The fourth gap of the optical superlattice 0.8 cos 4x − cos 8x + 2 cos 10x

An atom on the infinite line has H = −d²/dx² + V with V = 0.8 cos 4x − cos 8x + 2 cos 10x, of period π, in recoil units. Bound the gap between bands 4 and 5.

Bounds are rounded outwards (lower ones down, upper ones up). Percentages, and bounds on the gap for this V, come from the printed numbers.

V is even, so by Floquet theory gap n lies between the levels aₙ and bₙ that grow out of cos nx and sin nx. Here they are a₄ and b₄, of period π. Subdividing the period proves V ≥ v = −3.15, against −3.8 from the amplitudes alone.

a₄ is the third level among 1, cos 2x, cos 4x, …, where
V × 1 = 0.8 cos 4x − cos 8x + 2 cos 10x
V cos 2x = 0.4 cos 2x − 0.1 cos 6x + cos 8x − 0.5 cos 10x + cos 12x
V cos 4x = 0.4 − 0.5 cos 4x + cos 6x + 0.4 cos 8x − 0.5 cos 12x + cos 14x
Twice the mean of f(H − E)g, for f and g up to cos 4x, is the matrix

  [−2E, 0, 0.8]
  [0, 4.4 − E, 0]
  [0.8, 0, 15.5 − E]

At E = 15.521 its pivots in Gaussian elimination (exact in sign) are −31.0, −11.1 and −0.000383. As three are negative, min–max gives a₄ < 15.521. On the omitted waves H − E ≥ q² + v − E, where q ≥ 6 is the wave number. So the Schur complement is at least the matrix minus Σ uuᵀ/(q² + v − E), with u each wave's column of couplings. For the lower bound take E = 15.452:

omitted | u | denominator
cos 6x | (0, −0.1, 1) | 36 − 3.15 − 15.452 = 17.398
cos 8x | (−1, 1, 0.4) | 64 − 3.15 − 15.452 = 45.398
cos 10x | (2, −0.5, 0) | 100 − 3.15 − 15.452 = 81.398
cos 12x | (0, 1, −0.5) | 144 − 3.15 − 15.452 = 125.398
cos 14x | (0, 0, 1) | 196 − 3.15 − 15.452 = 177.398

The entries that change are
(1, 1): −30.904 − 1/45.398 − 4/81.398 ≈ −30.975169
(1, 2): 0 + 1/45.398 + 1/81.398 ≈ 0.034313
(1, 3): 0.8 + 0.4/45.398 ≈ 0.808811
(2, 2): −11.052 − 0.01/17.398 − 1/45.398 − 0.25/81.398 − 1/125.398 ≈ −11.085648
(2, 3): 0 + 0.1/17.398 − 0.4/45.398 + 0.5/125.398 ≈ 0.000924
(3, 3): 0.048 − 1/17.398 − 0.16/45.398 − 0.25/125.398 − 1/177.398 ≈ −0.020633

The pivots become −31.0, −11.1 and 0.000487. As only two are negative, a₄ ≥ 15.452.

b₄ is the second level among sin 2x, sin 4x, sin 6x, …, where
V sin 2x = −0.4 sin 2x + 0.9 sin 6x − sin 8x − 0.5 sin 10x + sin 12x
V sin 4x = 0.5 sin 4x − sin 6x + 0.4 sin 8x − 0.5 sin 12x + sin 14x
V sin 6x = 0.9 sin 2x − sin 4x + 0.4 sin 10x − 0.5 sin 14x + sin 16x
Up to sin 6x the matrix is

  [3.6 − E, 0, 0.9]
  [0, 16.5 − E, −1]
  [0.9, −1, 36 − E]

At E = 16.45 its pivots are −12.9, 0.0500 and −0.387. As two are negative, b₄ < 16.45. For the lower bound take E = 16.438:

omitted | u | denominator
sin 8x | (−1, 0.4, 0) | 64 − 3.15 − 16.438 = 44.412
sin 10x | (−0.5, 0, 0.4) | 100 − 3.15 − 16.438 = 80.412
sin 12x | (1, −0.5, 0) | 144 − 3.15 − 16.438 = 124.412
sin 14x | (0, 1, −0.5) | 196 − 3.15 − 16.438 = 176.412
sin 16x | (0, 0, 1) | 256 − 3.15 − 16.438 = 236.412

The entries that change are
(1, 1): −12.838 − 1/44.412 − 0.25/80.412 − 1/124.412 ≈ −12.8716632
(1, 2): 0 + 0.4/44.412 + 0.5/124.412 ≈ 0.0130255
(1, 3): 0.9 + 0.2/80.412 ≈ 0.9024872
(2, 2): 0.062 − 0.16/44.412 − 0.25/124.412 − 1/176.412 ≈ 0.0507194
(2, 3): −1 + 0.5/176.412 ≈ −0.9971657
(3, 3): 19.562 − 0.16/80.412 − 0.25/176.412 − 1/236.412 ≈ 19.5543632

The pivots become −12.9, 0.0507 and 0.0539. As only one is negative, b₄ ≥ 16.438.

So 0.917 ≤ b₄ − a₄ ≤ 0.998. With other numbers of waves in each sector:

waves | a₄ | b₄ | uncertainty/gap | time
3 | [15.452, 15.521] | [16.438, 16.450] | 8.3% | 3 ms
4 | [15.460, 15.472] | [16.4383, 16.4458] | 2.0% | 2 ms
5 | [15.4611, 15.4691] | [16.4383, 16.4458] | 1.6% | 2 ms
6 | [15.4611, 15.4691] | [16.4383, 16.4438] | 1.4% | 3 ms
7 | [15.4612, 15.4672] | [16.438486, 16.438501] | 0.62% | 2 ms
8 | [15.4613257, 15.4613342] | [16.43848654, 16.43848706] | 0.00092% | 2 ms

The gap therefore lies in [0.97715234, 0.97716136].

Perturbatively, a₄ − b₄ is about twice the amplitude for scattering from wave number −4 to 4. Keeping only forward steps:
−4 → 0 → 4: 0.4×0.4/16 ≈ 0.0100
−4 → 4: −0.5
Twice their sum is about −0.980, which is 1.00 times the true value.

Changing one amplitude:

amplitude of cos 10x | a₄ − b₄
−2 | [−0.978, −0.977]
0 | [−0.979, −0.978]
1 | [−0.979, −0.978]
2 | [−0.978, −0.977]
4 | [−0.973, −0.972]
6 | [−0.965, −0.964]